The order of levels in a three-term power-law potential in three dimensions

(a) A particle in three dimensions has H = −∇² + V with V = r⁴/2 − 10/r + 2/r² (ħ²/2m = 1). Let E(n, ℓ) be the level with n radial nodes and angular momentum ℓ ≥ 0. Place E(1, 0) among the nodeless levels E(0, ℓ).
(b) A particle in three dimensions has H = −∇² + V with V = r⁴/2 − 10/r + 4/r² (ħ²/2m = 1). Place E(1, 1) among the nodeless levels E(0, ℓ). The rest is as in (a).

Bounds are rounded outwards (lower ones down, upper ones up). Percentages come from the rounded numbers as printed.

(a) Sector ℓ = 0. Here ∇²ψ = ψ″ + 2ψ′/r, with weight r². Let ξ = P exp(−∫W dr) have one node. States that vanish at ξ's node form a subspace of codimension one, on which Barta's argument works on each side, so E(1, 0) ≥ inf U with U = Hξ/ξ = V + div W − W² + (2WP′ − ∇²P)/P and div W = W′ + 2W/r. W is chosen to cancel the pole, and primes mean d/dr. Take P = r − 9/10 and W = 11r/6 − 97/(200r). Then
  2WP′ − ∇²P = 11r/3 − 297/(100r) = (11/3 + 33/(10r))(r − 9/10)
  V + div W − W² = r⁴/2 − 121r²/36 + 4367/600 − 10/r + 51191/(40000r²)
  U = r⁴/2 − 121r²/36 + 2189/200 − 67/(10r) + 51191/(40000r²)
  r²(U − 13/8) = r⁶/2 − 121r⁴/36 + 233r²/25 − 67r/10 + 51191/40000 = (r − 2/5)²[r(r − 5/3)²(r/2 + 31/15) + (2141/900)(r − 7/4)² + 661r/27000 + 16943/72000] + (1/4)(r − 11/20)² + 287r/225000 + 253/300000 ≥ 0
so E(1, 0) ≥ 13/8 > 1.62.

Take φ = r² e^(−4r) and the orthogonal χ = (r − 7/8)φ. Matrix elements are taken as (g, Hh) = ∫(g′h′ + Vgh). Averaging over the normalized φ², ⟨rⁿ⁺¹⟩/⟨rⁿ⟩ = (n + 7)/8, so ⟨1/r²⟩ = 32/15, ⟨1/r⟩ = 4/3, ⟨r⟩ = 7/8, ⟨r²⟩ = 7/8, ⟨r⁴⟩ = 315/256, ⟨r⁵⟩ = 3465/2048 and ⟨r⁶⟩ = 10395/4096. Then
  (φ, Hφ) = ⟨r⁴/2 + 16 − 26/r + 6/r²⟩ = 315/512 + 16 − 104/3 + 64/5 = −40331/7680
  (φ, Hχ) = ⟨r⁵/2 − 7r⁴/16 + 16r − 44 + 123/(4r) − 21/(4r²)⟩ = 3465/4096 − 2205/4096 + 14 − 44 + 41 − 56/5 = 551/5120
  (χ, Hχ) = ⟨r⁶/2 − 7r⁵/8 + 49r⁴/128 + 16r² − 62r + 303/4 − 1085/(32r) + 147/(32r²)⟩ = 10395/8192 − 24255/16384 + 15435/32768 + 14 − 217/4 + 303/4 − 1085/24 + 49/5 = 172631/491520
  ‖χ‖² = ⟨r² − 7r/4 + 49/64⟩ = 7/8 − 49/32 + 49/64 = 7/64
The Ritz values solve (E + 40331/7680)(E − 172631/53760) = 303601/2867200, so E(0, 0) ≤ −18281/17920 − √((113737/26880)² + 303601/2867200) < −5.26 and E(1, 0) ≤ −18281/17920 + √((113737/26880)² + 303601/2867200) < 3.23.

Sector ℓ = 1, where ψ = rf(r) times a harmonic and the weight is r⁴. Take f = φ = r² e^(−4r), so that f′/φ = 2/r − 4. Averaging over the normalized φ², ⟨rⁿ⁺¹⟩/⟨rⁿ⟩ = (n + 9)/8, so ⟨1/r²⟩ = 8/7, ⟨1/r⟩ = 1 and ⟨r⁴⟩ = 1485/512. Then
  kinetic = ⟨16 − 16/r + 4/r²⟩ = 16 − 16 + 32/7 = 32/7
  potential = ⟨r⁴/2 − 10/r + 2/r²⟩ = 1485/1024 − 10 + 16/7 = −44901/7168
and E(0, 1) ≤ 32/7 − 44901/7168 = −12133/7168 < −1.69.

Sector ℓ = 3, where ψ = r³f(r) times a harmonic and the weight is r⁸. Here H ≥ inf U with U = V + div W − W² and div W = W′ + 8W/r. For W = 25r/12,
  div W = 75/4 and W² = 625r²/144
  U = r⁴/2 − 625r²/144 + 75/4 − 10/r + 2/r²
  r²(U − 329/72) = r⁶/2 − 625r⁴/144 + 1021r²/72 − 10r + 2 = (r − 2/5)²[(r − 2)²(r²/2 + 12r/5 + 5399/3600) + 2(r − 7/4)² + 41r/750 + 14/375] + 4951r/18750 + 3049/56250 ≥ 0
so E(0, 3) ≥ 329/72 > 4.56.

So E(0, 1) < E(1, 0) < E(0, 3), with 1.62 ≤ E(1, 0) ≤ 3.23, a width of 20% of its numerical height above E(0, 0). These bounds don't place E(0, 2). Numerically (uncertified), E(1, 0) ≈ 2.485, E(0, 0) ≈ −5.499, E(0, 1) ≈ −1.888, E(0, 2) ≈ 2.047 and E(0, 3) ≈ 5.926.

(b) Sector ℓ = 1. Writing ψ = rYf(r), with Y a spherical harmonic, makes f a radial function in 5 dimensions, with ∇²f = f″ + 4f′/r and weight r⁴. The isotonic potential V₀ = 3481r²/900 + 7/(4r²) has levels eₙ = (59/30)(4n + 6). Since
  r²(V − V₀ + 195/16) = r⁶/2 − 3481r⁴/900 + 195r²/16 − 10r + 9/4 = (r − 9/5)²[(r − 1/2)²(r²/2 + 120619r/52488 + 278003/104976) + (1/2)(r − 1/4)² + 625r/69984 + 475/419904] + 517r⁵/262440 + 107r⁴/10800 ≥ 0
min–max gives E(1, 1) ≥ 59/3 − 195/16 = 359/48.

Take φ = r⁵ e^(−6r) and the orthogonal χ = (r − 5/4)φ. Averaging over the normalized φ², ⟨rⁿ⁺¹⟩/⟨rⁿ⟩ = (n + 15)/12, so ⟨1/r²⟩ = 72/91, ⟨1/r⟩ = 6/7, ⟨r⟩ = 5/4, ⟨r²⟩ = 5/3, ⟨r⁴⟩ = 85/24, ⟨r⁵⟩ = 1615/288 and ⟨r⁶⟩ = 8075/864. Then
  (φ, Hφ) = ⟨r⁴/2 + 36 − 70/r + 29/r²⟩ = 85/48 + 36 − 60 + 2088/91 = 3127/4368
  (φ, Hχ) = ⟨r⁵/2 − 5r⁴/8 + 36r − 121 + 243/(2r) − 145/(4r²)⟩ = 1615/576 − 425/192 + 45 − 121 + 729/7 − 2610/91 = 97/1872
  (χ, Hχ) = ⟨r⁶/2 − 5r⁵/4 + 25r⁴/32 + 36r² − 172r + 1145/4 − 1555/(8r) + 725/(16r²)⟩ = 8075/1728 − 8075/1152 + 2125/768 + 60 − 215 + 1145/4 − 4665/28 + 6525/182 = 581765/628992
  ‖χ‖² = ⟨r² − 5r/2 + 25/16⟩ = 5/3 − 25/8 + 25/16 = 5/48
The Ritz values solve (E − 3127/4368)(E − 116353/13104) = 9409/365040, so E(0, 1) ≤ 8981/1872 − √((26743/6552)² + 9409/365040) < 0.72 and E(1, 1) ≤ 8981/1872 + √((26743/6552)² + 9409/365040) < 8.89.

Sector ℓ = 3, where ψ = r³f(r) times a harmonic and the weight is r⁸. Take f = φ = r^(9/2) e^(−6r), so that f′/φ = 9/(2r) − 6. Averaging over the normalized φ², ⟨rⁿ⁺¹⟩/⟨rⁿ⟩ = (n + 18)/12, so ⟨1/r²⟩ = 9/17, ⟨1/r⟩ = 12/17 and ⟨r⁴⟩ = 665/96. Then
  kinetic = ⟨36 − 54/r + 81/(4r²)⟩ = 36 − 648/17 + 729/68 = 585/68
  potential = ⟨r⁴/2 − 10/r + 4/r²⟩ = 665/192 − 120/17 + 36/17 = −4823/3264
and E(0, 3) ≤ 585/68 − 4823/3264 = 23257/3264 < 7.13.

Sector ℓ = 4, where ψ = r⁴f(r) times a harmonic and the weight is r¹⁰. Here H ≥ inf U with U = V + div W − W² and div W = W′ + 10W/r. For W = 7r/4,
  div W = 77/4 and W² = 49r²/16
  U = r⁴/2 − 49r²/16 + 77/4 − 10/r + 4/r²
  r²(U − 79/8) = r⁶/2 − 49r⁴/16 + 75r²/8 − 10r + 4 = (r − 3/2)²[(r − 1/2)²(r²/2 + 2r + 23/16) + (3/4)(r − 1)²] + (1/4)(r − 19/8)² + 3/32 ≥ 0
so E(0, 4) ≥ 79/8 > 9.87.

So E(0, 3) < E(1, 1) < E(0, 4), with 7.47 ≤ E(1, 1) ≤ 8.89, a width of 18% of its numerical height above E(0, 1). Numerically (uncertified), E(1, 1) ≈ 8.114, E(0, 1) ≈ 0.333, E(0, 3) ≈ 6.997 and E(0, 4) ≈ 10.710.